Partition function of an Ising spin glass on a prism over an 8-gon

Spins σ = ±1 on sites a to p have H = −ΣJσσ′ over 24 bonds.
J = 1: ah, ef, fg, fn
J = −1: ab, cd, dl, em, gh, go, hp, ip, lm, op
J = 3: bc, mn
J = −3: ai, bj, ck, de, ij, jk, kl, no
Bound ln Z at kT = 4.

Bounds are rounded outwards (lower ones down, upper ones up), and the gaps between them come from the printed numbers.

As a trial state, keep only the tree ai, bc, bj, ck, de, dl, fg, gh, go, ij, kl, lm, mn, no, op. Correlations multiply along it, with t₁ = tanh(1/4) = 0.2449 and t₃ = tanh(3/4) = 0.6351, so the other bonds' J⟨σσ⟩ are: ab via ij, t₃³; ah via ijbcklmnog, −t₁³t₃⁸; cd via kl, t₁t₃²; ef via dlmnog, −t₁⁴t₃³; em via dl, t₁²t₃; fn via go, t₁²t₃; hp via go, t₁³; ip via jbcklmno, t₁²t₃⁷; jk via bc, −3t₃³. Gibbs–Bogoliubov adds (t₁³ + 2t₁²t₃ + t₁t₃² − 2t₃³ − t₁⁴t₃³ + t₁²t₃⁷ − t₁³t₃⁸)/T to 16 ln 2 + 9 ln cosh(3/4) + 6 ln cosh(1/4), so ln Z ≥ 13.519. Retuning the tree's correlations gives 13.579, with bc moving most, to 0.47.

If a random tree contains each bond with probability ρ, then H is the mean of tree models with couplings J/ρ, and convexity bounds ln Z from above. With the two trees
ab, ah, ai, bc, bj, cd, ck, ef, fn, gh, kl, lm, mn, no, op
ai, bc, ck, de, dl, em, fg, go, hp, ij, ip, jk, kl, mn, no
equally likely, ln Z ≤ 16 ln 2 + 7 ln cosh(1/2) + 6 ln cosh(3/4) + 2 ln cosh(3/2) ≤ 15.192. Weighting all spanning trees by Π|J| makes ρ = |J| times the effective resistance: it runs from about 0.43 on ab to about 0.84 on de. The unrounded values give 15.156.

Any n sites can hold Σρ ≤ n − 1, and within that limit the best ρ evens out |J|/ρ. Taking the densest part each time, and then contracting it, gives the bonds among b, c, j, k, with Σ|J| = 12 for three tree bonds; then ab, ai, ij, with Σ|J| = 7 for two tree bonds; then mn, no, with Σ|J| = 6 for two tree bonds; then de, with Σ|J| = 3 for one tree bond; then kl, with Σ|J| = 3 for one tree bond; then the rest, with Σ|J| = 13 for six tree bonds. So ln Z ≤ 16 ln 2 + 3 ln cosh(1) + 2 ln cosh(7/8) + 4 ln cosh(3/4) + 6 ln cosh(13/24) ≤ 14.950, whatever the signs.

Splitting Z by the relative signs of some spins merges them into one, which feels the sum of their fields. Each line bounds one branch's ln Z with its own best ρ, after any constant ΣJσσ′/T among the merged spins.
b = k: field −a − 6j − 3l; 15 ln 2 + ln cosh(3/2) + 2 ln cosh(7/8) + 4 ln cosh(3/4) + 6 ln cosh(1/2) + ln cosh(1/4) ≤ 13.722
b = −k: field −a + 6c + 3l; 15 ln 2 + ln cosh(3/2) + 6 ln cosh(3/4) + 7 ln cosh(1/2) ≤ 13.644
b = k = i: field −4a − 9j − 3l − p; 14 ln 2 + ln cosh(9/4) + ln cosh(1) + 4 ln cosh(3/4) + 6 ln cosh(1/2) + ln cosh(1/4) ≤ 13.49043
b = k = −i: field 2a − 3j − 3l + p; 14 ln 2 + 5 ln cosh(3/4) + 7 ln cosh(1/2) + ln cosh(1/4) ≤ 11.86713
b = −k = i: field −4a + 6c − 3j + 3l − p; 14 ln 2 + ln cosh(3/2) + ln cosh(1) + 5 ln cosh(3/4) + 6 ln cosh(13/24) ≤ 13.12488
b = −k = −i: field 2a + 6c + 3j + 3l + p; 14 ln 2 + ln cosh(3/2) + 5 ln cosh(3/4) + 7 ln cosh(15/28) ≤ 12.81064
The table sums Z over these branches and those of further splits, giving each its own retuned tree for the lower bound. The spins are picked greedily for the upper bound, in an untimed search. Gaps are relative to ln Z − 16 ln 2, which by enumeration is 2.899.
spins merged | ln Z ≥ | ln Z ≤ | gap | time
bk | 13.811 | 14.377 | 20% | 0.2 s
bki | 13.821 | 14.365 | 19% | 0.3 s
bkih | 13.858 | 14.283 | 15% | 0.5 s
bkiha | 13.860 | 14.283 | 15% | 0.9 s
bkihaj | 13.857 | 14.283 | 15% | 2 s
bkihajl | 13.871 | 14.283 | 14% | 3 s
bkihajlc | 13.880 | 14.251 | 13% | 6 s

Of eight rings of 4 bonds, ahpi, bckj and efnm are frustrated. Enumeration gives the levels −34 (×4), −32 (×20), −30 (×46), −28 (×88), … and ln Z = 13.989. Bethe's choice ρ = 1 gives 14.106. At other temperatures, without branching, ln Z is bounded as follows.
T | tree ≥ | exact | reweighted ≤
16 | 11.25 | 11.29 | 11.36
8 | 11.75 | 11.88 | 12.13
2 | 19.78 | 20.41 | 23.66
1 | 35.68 | 36.06 | 44.79